Completing the square for LiH₇⁹⁺ as a centred pentagonal bipyramid

Nucleus 1 (charge 3) is at (0,0,0); nuclei 2–6 (charge 1) are at height z = 0, 0.8 from the z axis, at azimuths 0°, 72°, …, 288°; nucleus 7 (charge 1) is at (0,0,0.96); nucleus 8 (charge 1) is at (0,0,−0.96). They are held fixed. An electron in ℝ³, at distances r₁, …, r₈ from them, has H = −½Δ − 3/r₁ − 1/r₂ − … − 1/r₈ in atomic units. We bound its ground energy E from below by an inequality that holds point by point.

Bounds are rounded outwards (lower ones down, upper ones up), and the proved floor on W also leaves a small margin. Gaps, and the percentages of them closed, come from the printed numbers.

For any real vector field F, ‖∇ψ + Fψ‖² ≥ 0 shows that E is at least the infimum of W = V + ½div F − ½|F|², V being H's potential. With unit vectors uᵢ pointing away from the nuclei, div uᵢ = 2/rᵢ. So F = 3u₁ + u₂ + u₃ + u₄ + u₅ + u₆ + u₇ + u₈ cancels V exactly, but reaches |F| = 10 far away and proves only E ≥ −50.

The point group D₅h makes the sites within {2–6} and {7,8} equivalent. The distances are
site | to 1 | to 2 | to 3 | to 4 | to 5 | to 6 | to 7 | to 8
1 | 0 | 0.8 | 0.8 | 0.8 | 0.8 | 0.8 | 0.96 | 0.96
2 | 0.8 | 0 | 0.940 | 1.52 | 1.52 | 0.940 | 1.25 | 1.25
7 | 0.96 | 1.25 | 1.25 | 1.25 | 1.25 | 1.25 | 0 | 1.92

Keep those cusps but let F = Σ fᵢuᵢ weaken with tᵢ = rᵢ/(rᵢ + 1). Then V + ½div F = Σ [(fᵢ − Zᵢ)/rᵢ + ½uᵢ·∇fᵢ], Zᵢ being the charges. Tuning the coefficients, and then searching among round ones nearby, gives
f₁ = 3 − 2t₁ + 2.5t₁² + 2.5t₁(t₂+t₃+t₄+t₅+t₆) + t₁(t₇+t₈),
f₂ = 1 − 3.5t₂ − 3t₂² + 0.5t₂t₁ + t₂(t₃+t₆) + t₂(t₄+t₅),
f₇ = 1 + 0.5t₇ − 2t₇² − t₇t₁ − t₇(t₂+t₃+t₄+t₅+t₆) + 2t₇t₈,
and the others by symmetry. Far away every t is 1, so Σ fᵢ = 18 + 5×(−1) + 2×(−4.5) = 4 and W = −8. At some nearer points, in floating point, with W from the two rounded columns before it:
point | all tᵢ | all fᵢ | V + ½div F | ½F² | W
midway 1–2 | 0.29 0.29 0.44 0.53 0.53 0.44 0.51 0.51 | 4.52 0.35 −0.26 −0.75 −0.75 −0.26 −0.03 −0.03 | −8.921 | 3.598 | −12.519
midway 2–3 | 0.39 0.32 0.32 0.54 0.59 0.54 0.54 0.54 | 5.29 0.27 0.27 −0.70 −0.99 −0.70 −0.18 −0.18 | −8.136 | 4.595 | −12.731
midway 1–7 | 0.32 0.48 0.48 0.48 0.48 0.48 0.32 0.59 | 4.87 −0.38 −0.38 −0.38 −0.38 −0.38 0.45 −0.63 | −8.029 | 3.959 | −11.988
midway 2–7 | 0.38 0.38 0.48 0.55 0.55 0.48 0.38 0.60 | 5.33 0.08 −0.32 −0.71 −0.71 −0.32 0.27 −0.65 | −7.616 | 5.098 | −12.714
midway 2–4 | 0.20 0.43 0.36 0.43 0.50 0.50 0.50 0.50 | 4.00 −0.25 0.07 −0.25 −0.60 −0.60 0.04 0.04 | −8.779 | 4.159 | −12.938
At a nucleus W stays finite, but can depend on the direction of approach: −12.63 at 1, −11.35 ± 1.54 at 2 and −10.94 ± 1.84 at 7. The lowest value that a search finds is −13.090, at the distances 0.31, 1.1, 0.92, 0.65, 0.65, 0.92, 0.81, 1.2 from the nuclei. Points prove nothing between them, so interval arithmetic covers space, up to symmetry, with about 40000 boxes, and proves W ≥ −13.1 in all of them and beyond. Hence E ≥ −13.1.

W is concave in the coefficients, so tuning them is a convex problem. The proved floors below come from unrounded coefficients, tuned with a penalty on their size and a margin far away to spare boxes; the last column is the optimum without those, on sample points and uncertified. If ten million boxes give no proof, the penalty is raised, and the table counts only the last try. Gaps are measured from the top of −12.7172 ≤ E ≤ −12.7081, which 20 Sturmian shells give in 2.7 s.
terms in fᵢ | coefficients | E ≥ | gap/(−E) | boxes | time | optimum
tᵢ | 3 | −15 | 18% | 2000 | 0.6 s | −14.9
up to tᵢ² | 6 | −14.1 | 11% | 100000 | 0.5 s | −14.0
up to tᵢ⁴ | 12 | −13.23 | 4.1% | 70000 | 0.8 s | −13.20
up to tᵢ², tᵢtⱼ | 15 | −12.9 | 1.5% | 2000000 | 12 s | −12.76
up to tᵢ³, tᵢtⱼ | 18 | −12.9 | 1.5% | 900000 | 7.2 s | −12.74
up to tᵢ⁴, tᵢtⱼ, tᵢ²tⱼ, tᵢtⱼ² | 39 | −12.772 | 0.50% | 2000000 | 17 s | −12.716
Row 5's own tuning proved only −12.94, so it shows the floor of an earlier field in its family.

From the optimum −14.0, two more powers of tᵢ close 62% of the gap, and the products tᵢtⱼ instead close 96%. Leaving out one product and its symmetric partners lowers the optimum −12.76 to −12.86 for t₁t₂ (0.8 apart), −12.80 for t₁t₇ (0.96 apart), −12.78 for t₂t₃ (0.940 apart) and −12.78 for t₂t₇ (1.25 apart), but widens the fourth row's optimal gap by under a fifth for t₂t₄ (1.52 apart) or t₇t₈ (1.92 apart).